Slowest relaxation of a stirred mixture of 5 species

N particles react by
2A ⇌ A + B, k = 3 forward, 1 back
2A ⇌ 2C, k = 9 forward, 1 back
A + D ⇌ B + E, k = 3 forward, 2 back
A + D ⇌ C + D, k = 3 forward, 1 back
A + E ⇌ B + D, k = 6 forward, 1 back
2B ⇌ B + C, k = 1 forward, 1 back
2D ⇌ 2E, k = 2 forward, 8 back
D + E ⇌ 2E, k = 1 forward, 2 back
at rates k·nn′/N, or k·n(n − 1)/N for like reactants. Bound the master equation's least nonzero decay rate Δ, over all compositions, as N → ∞.

All bounds are rounded outwards (lower ones down, upper ones up). The percentage width comes from the printed bounds.

Write dp/dt = −Hp/N. Detailed balance holds at A:B:C:D:E = 1:3:3:2:1, so H is similar to a sum of positive terms hᵢⱼ, one for each pair of particles. It conserves n(D) + n(E). Two particles: H = [[24,−1,−2], [−6,1,0], [−18,0,2]] on AA,AB,CC; H = [[6,−2,−1], [−3,2,0], [−3,0,1]] on AD,BE,CD; H = [[6,−1], [−6,1]] on AE,BD; H = [[2,−1], [−2,1]] on BB,BC; H = [[4,0,−16], [0,1,−4], [−4,−1,20]] on DD,DE,EE; and H = 0 on any other pair. So a pair term has norm at most 25.758.

Upper bounds. The fractions obey a′ = −21a² + ab − 6ad − 6ae + bd + 2be + 2c² + cd, b′ = 3a² − ab + 3ad + 6ae − b² + bc − bd − 2be, c′ = 18a² + 3ad + b² − bc − 2c² − cd, d′ = −3ad + 6ae − bd + 2be − 4d² − de + 18e², e′ = 3ad − 6ae + bd − 2be + 4d² + de − 18e². Near an equilibrium, linear observables are eigenfunctions up to an error of order 1/√N, so each nonzero eigenvalue x of the linearized dynamics is at least Δ. Among the species present, its matrix is minus the Jacobian. For absent species it is instead minus the rate matrix of one such particle in that background, which counts as lost when a reaction leaves two of them. A search for equilibria with low x gave these examples. By composition A:B:C:D:E,
0:0:0:2:1 has [[18,−4,−2,0,0], [−12,4,0,0,0], [−6,0,2,0,0], [0,0,0,17,−34], [0,0,0,−17,34]]/3, x²(x − 17)(9x² − 72x + 56) = 0, so Δ ≤ (12 − 2√22)/3 ≤ 0.8731.
1:3:3:0:0 has [[39,−1,−12,0,0], [−3,4,−3,0,0], [−36,−3,15,0,0], [0,0,0,6,−12], [0,0,0,−6,12]]/7, x²(x − 1)(7x − 18)(7x − 51) = 0, so Δ ≤ 1.
6:18:18:2:1 has [[252,−10,−74,0,0], [−30,28,−18,0,0], [−222,−18,92,0,0], [0,0,0,53,−106], [0,0,0,−53,106]]/45, x²(15x − 53)(2025x² − 16740x + 15764) = 0, so Δ ≤ 1.084.
1:3:3:2:1 has [[57,−5,−14,0,0], [−15,8,−3,0,0], [−42,−3,17,0,0], [0,0,0,23,−46], [0,0,0,−23,46]]/10, x²(10x − 69)(100x² − 820x + 889) = 0, so Δ ≤ (41 − 6√22)/10 ≤ 1.286.
1:3:3:4:2 has [[75,−9,−16,0,0], [−27,12,−3,0,0], [−48,−3,19,0,0], [0,0,0,40,−80], [0,0,0,−40,80]]/13, x²(13x − 120)(169x² − 1378x + 1533) = 0, so Δ ≤ (53 − 2√319)/13 ≤ 1.330.

Lower bounds. H² sums products of pair terms that coincide (≥ 0), share one particle (T) or are disjoint (R ≥ 0). If T + tR ≥ κH for n particles and some fixed t, averaging over the n-subsets of N particles gives T + tR(n − 3)/(N − 3) ≥ κH(N − 2)/(n − 2). For large N the left side is at most H², so Δ ≥ κ/(n − 2). For n = 3, κ is the least generalized eigenvalue away from the zero mode. On the classes of connected states on which H acts:
AAA,AAB,AAC,ABB,ABC,ACC,BBB,BBC,BCC,CCC: H = [[72,−2,0,0,0,−2,0,0,0,0], [−18,26,0,−2,0,0,0,0,−2,0], [0,0,24,0,−1,0,0,0,0,−6], [0,−6,0,4,−1,0,0,0,0,0], [0,0,−6,−2,2,0,0,0,0,0], [−54,0,0,0,0,2,0,0,0,0], [0,0,0,0,0,0,6,−2,0,0], [0,0,0,0,0,0,−6,4,−2,0], [0,−18,0,0,0,0,0,−2,4,0], [0,0,−18,0,0,0,0,0,0,6]], T = [[3474,−146,0,4,0,−96,0,0,4,0], [−1314,128,0,−10,2,24,0,4,−8,0], [0,0,72,2,−1,0,0,0,0,−24], [108,−30,6,10,−3,0,0,0,0,0], [0,12,−6,−6,2,0,0,0,0,0], [−2592,72,0,0,0,72,0,0,0,0], [0,0,0,0,0,0,30,−14,4,0], [0,36,0,0,0,0,−42,20,−10,0], [324,−72,0,0,0,0,12,−10,10,0], [0,0,−72,0,0,0,0,0,0,24]], (κ − 4)(κ⁸ − 56κ⁷ + 329κ⁶ + 1952κ⁵ − 14417κ⁴ + 1852κ³ + 55143κ² − 17444κ − 6624) = 0, κ = −5.951
the 12 states connected to AAD: κ = −8.745
ADD,ADE,AEE,BDD,BDE,BEE,CDD,CDE,CEE: H = [[16,0,−16,0,−2,0,−2,0,0], [0,13,−4,−2,0,−4,0,−1,0], [−4,−1,32,0,−1,0,0,0,0], [0,−6,0,6,0,−16,0,0,0], [−6,0,−12,0,4,−4,0,0,0], [0,−3,0,−4,−1,24,0,0,0], [−6,0,0,0,0,0,6,0,−16], [0,−3,0,0,0,0,0,2,−4], [0,0,0,0,0,0,−4,−1,20]], T = [[174,0,−360,0,−8,8,−30,0,32], [0,108,−96,−8,8,−84,0,−8,4], [−90,−24,552,2,−21,8,8,1,0], [0,−24,24,18,0,−72,0,6,0], [−24,24,−252,0,22,−28,6,0,0], [6,−63,24,−18,−7,168,0,0,0], [−90,0,96,0,6,0,24,0,−32], [0,−24,12,6,0,0,0,2,−4], [24,3,0,0,0,0,−8,−1,0]], κ = −2.617
DDD,DDE,DEE,EEE: H = [[12,0,−16,0], [0,6,−4,−48], [−12,−2,22,−12], [0,−4,−2,60]], T = [[96,0,−160,192], [0,146,36,−1968], [−120,18,230,−636], [24,−164,−106,2412]], 7κ³ − 368κ² + 3625κ − 7464 = 0, κ = 2.826
That proves nothing.
For n = 4, t = 1, κ is the least generalized eigenvalue away from the zero mode. On the classes of connected states on which H acts:
the 15 states connected to AAAA: κ = −4.198
the 20 states connected to AAAD: κ = −5.915
the 18 states connected to AADD: κ = −3.242
the 12 states connected to ADDD: κ = −0.7199
DDDD,DDDE,DDEE,DEEE,EEEE: H = [[24,0,−16,0,0], [0,15,−4,−48,0], [−24,−3,28,−12,−96], [0,−12,−4,63,−24], [0,0,−4,−3,120]], T + R = [[480,0,−448,192,1536], [0,558,40,−2544,1536], [−672,30,1044,−456,−11616], [96,−636,−152,3246,−3504], [96,48,−484,−438,12048]], κ = 7.275
That proves nothing.

Lower bounds on Δ as n grows. Knabe's version uses only the n-particle gap ε and the pair term's norm, and the other columns are κ/(n − 2):
n | largest matrix | gap ε of H ≥ | Knabe (ε − 25.758)/(n − 2) | t = 0 | t = 1 | t = 100 | seconds
3 | 12 | 0.3121 | none | fails (≈ −8.7) | fails (≈ −8.7) | fails (≈ −8.7) | 0.04
4 | 20 | 0.9965 | none | fails (≈ −3.1) | fails (≈ −3.0) | fails (≈ −2.6) | 0.05
5 | 30 | 1.949 | none | fails (≈ −1.3) | fails (≈ −1.1) | 0.666 | 0.06
7 | 63 | 4.08 | none | fails (≈ −0.70) | fails (≈ −0.33) | 0.851 | 0.1
10 | 144 | 7.451 | none | fails (≈ −0.31) | 0.221 | 0.8654 | 0.4
15 | 396 | 12.14 | none | fails (≈ −0.042) | 0.607 | 0.8686 | 4

So 0.8686 ≤ Δ ≤ 0.8731, a width of 0.52% of the upper bound. A worst state (uncertified) at n = 15, t = 100 has mean composition <1:3:4:62:31%, against 0:0:0:67:33% for the best equilibrium above.